Order of two Bloch levels at X in a rectangular lattice with plane group pm

A particle in the infinite continuum has H = −∇² + V, with

V = −0.3 C₁ − 0.4 C₂ + 0.5 C₃
C₁ = sin y
C₂ = cos x cos y
C₃ = cos x sin y

The coordinates are the phases bᵢ·r of the cell's reciprocal basis, so ∇² = ∂x² + 0.75∂y², with energies in units of ħ²b₁²/2m. Reciprocal vectors G = (h, j) have integer entries, and |G|² = h² + 0.75j².

At Bloch vector k = (1/2, 0), sector A is even under (x, y) → (−x, y). Sector B is odd under (−x, y). Bound their lowest levels, E_A and E_B, and Δ = E_B − E_A.

Bounds are rounded outwards (lower ones down, upper ones up). Percentages, and bounds on Δ for this V, come from the printed numbers.

Term by term V ≥ −(0.3×1 + 0.4×1 + 0.5×1) = −1.2, and subdividing the cell proves V ≥ v = −0.895.

Sector A has symmetrized waves of kinetic energy 0.25, 1, 1, …, of which ten are needed.

function | kinetic energy t | mean square
f₁ = cos(x/2) | 0.25 | 1/2
f₂ = cos(x/2) cos y | 1 | 1/4
f₃ = cos(x/2) sin y | 1 | 1/4
f₄ = cos(3x/2) | 2.25 | 1/2
f₅ = cos(3x/2) cos y | 3 | 1/4
f₆ = cos(3x/2) sin y | 3 | 1/4
f₇ = cos(x/2) cos 2y | 3.25 | 1/4
f₈ = cos(x/2) sin 2y | 3.25 | 1/4
f₉ = cos(3x/2) cos 2y | 5.25 | 1/4
f₁₀ = cos(3x/2) sin 2y | 5.25 | 1/4

C₁f₁ = f₃
C₂f₁ = (1/2) f₂ + (1/2) f₅
C₃f₁ = (1/2) f₃ + (1/2) f₆
Vf₁ = −0.2 f₂ − 0.05 f₃ − 0.2 f₅ + 0.25 f₆
C₁f₂ = (1/2) f₈
C₂f₂ = (1/4) f₁ + (1/4) f₄ + (1/4) f₇ + (1/4) f₉
C₃f₂ = (1/4) f₈ + (1/4) f₁₀
Vf₂ = −0.1 f₁ − 0.1 f₄ − 0.1 f₇ − 0.025 f₈ − 0.1 f₉ + 0.125 f₁₀

So f₁ has energy θ = 0.25, and squared couplings (after normalization) w₂ = 0.2²/2 = 0.02, w₃ = 0.05²/2 = 0.00125, w₅ = 0.2²/2 = 0.02 and w₆ = 0.25²/2 = 0.03125. Orthogonal to f₁ and f₂, H ≥ t + v ≥ 1 − 0.895 = 0.105. So E = 0.093 is a lower bound if the Schur complement of H − E on f₁ and f₂ is nonnegative. Each other function lowers that by at most the product of its couplings over t + v − E, which leaves 1/2 × [[a, b], [b, c]], with
a = 0.157 − 0.00125/0.012 − 0.05125/2.012 ≥ 0.0273
c = 0.4535 − 0.01/1.262 − 0.0053125/2.262 − 0.0128125/4.262 ≥ 0.4402
b = −0.1
As a > 0 and ac ≥ b², E_A ≥ 0.093. From above, f₁ + u f₂ has energy (0.25 − 0.2 u + 0.5 u²)/(1 + 0.5 u²), and u = 0.26 gives E_A ≤ 0.225.

Sector B starts at t = 0.25, 1, 1, …, of which ten are needed.

function | t | mean square
g₁ = sin(x/2) | 0.25 | 1/2
g₂ = sin(x/2) sin y | 1 | 1/4
g₃ = sin(x/2) cos y | 1 | 1/4
g₄ = sin(3x/2) | 2.25 | 1/2
g₅ = sin(3x/2) sin y | 3 | 1/4
g₆ = sin(3x/2) cos y | 3 | 1/4
g₇ = sin(x/2) sin 2y | 3.25 | 1/4
g₈ = sin(x/2) cos 2y | 3.25 | 1/4
g₉ = sin(3x/2) sin 2y | 5.25 | 1/4
g₁₀ = sin(3x/2) cos 2y | 5.25 | 1/4

C₁g₁ = g₂
C₂g₁ = −(1/2) g₃ + (1/2) g₆
C₃g₁ = −(1/2) g₂ + (1/2) g₅
Vg₁ = −0.55 g₂ + 0.2 g₃ + 0.25 g₅ − 0.2 g₆
C₁g₂ = (1/2) g₁ − (1/2) g₈
C₂g₂ = −(1/4) g₇ + (1/4) g₉
C₃g₂ = −(1/4) g₁ + (1/4) g₄ + (1/4) g₈ − (1/4) g₁₀
Vg₂ = −0.275 g₁ + 0.125 g₄ + 0.1 g₇ + 0.275 g₈ − 0.1 g₉ − 0.125 g₁₀

Here θ = 0.25, and w₂ = 0.55²/2 = 0.15125, w₃ = 0.2²/2 = 0.02, w₅ = 0.25²/2 = 0.03125 and w₆ = 0.2²/2 = 0.02. Keeping g₁ and g₂, with E = −0.054 below 1 − 0.895:
a = 0.304 − 0.02/0.159 − 0.05125/2.159 ≥ 0.1544
c = 0.527 − 0.015625/1.409 − 0.0428125/2.409 − 0.0128125/4.409 ≥ 0.4952
b = −0.275
As a > 0 and ac ≥ b², E_B ≥ −0.054. From above, g₁ + u g₂ has energy (0.25 − 0.55 u + 0.5 u²)/(1 + 0.5 u²), and u = 0.6 gives E_B ≤ 0.085.

So far −0.279 ≤ Δ ≤ −0.008, which already puts B lower. Now let P project on a sector's n functions of least kinetic energy, listed above or not. Ritz's upper bound ignores the rest. Schur's lower bound keeps the couplings to them, but lowers V to −0.895 among them. Aronszajn's lowers W = V + 0.895 ≥ 0 to WP(PWP)⁻¹PW, and also bounds the second level, which Temple's inequality needs.

sector | n | Ritz (upper) | Schur | Aronszajn | Temple | (upper − best lower)/splitting | time
A | 1 | 0.25 | 0.00 | 0.02 | no bound | 141% | 3 ms
A | 3 | 0.223 | 0.196 | 0.196 | 0.146 | 17% | 3 ms
A | 8 | 0.20487 | 0.20450 | 0.20451 | 0.20268 | 0.22% | 3 ms
A | 19 | 0.20456431 | 0.20456411 | 0.20456411 | 0.20456117 | 0.00012% | 3 ms
B | 1 | 0.25 | −0.26 | −0.15 | no bound | 245% | 3 ms
B | 3 | 0.067 | 0.032 | 0.035 | −0.014 | 20% | 2 ms
B | 8 | 0.0424 | 0.0408 | 0.0408 | 0.0350 | 0.98% | 3 ms
B | 19 | 0.04107771 | 0.04107700 | 0.04107701 | 0.04106841 | 0.00043% | 3 ms

Hence −0.16348730 ≤ Δ ≤ −0.16348640, and B is lower. Among all the levels at this k (uncertified), E_A is band 2 and E_B is band 1.

First-order perturbation theory gives Δ = 0, missing the splitting. Second order gives 0.25 − 0.02125/0.75 − 0.05125/2.75 ≈ 0.20303 for A, which is provably too low, by about 0.94% of |Δ|. For B it gives 0.25 − 0.17125/0.75 − 0.05125/2.75 ≈ 0.00303, which is provably too low, by about 23% of |Δ|.

By Hellmann–Feynman, ⟨C⟩ is a level's slope in that term's amplitude. Every term has mean 0 in f₁ and g₁. The means in the converged states are uncertified, and the last column is proved.

term | mean in state A | in state B | Δ without the term
C₁ | 0.06 | 0.52 | [−0.000001, 0.000001]
C₂ | 0.16 | 0.13 | [−0.170, −0.169]
C₃ | −0.01 | −0.31 | [−0.000001, 0.000001]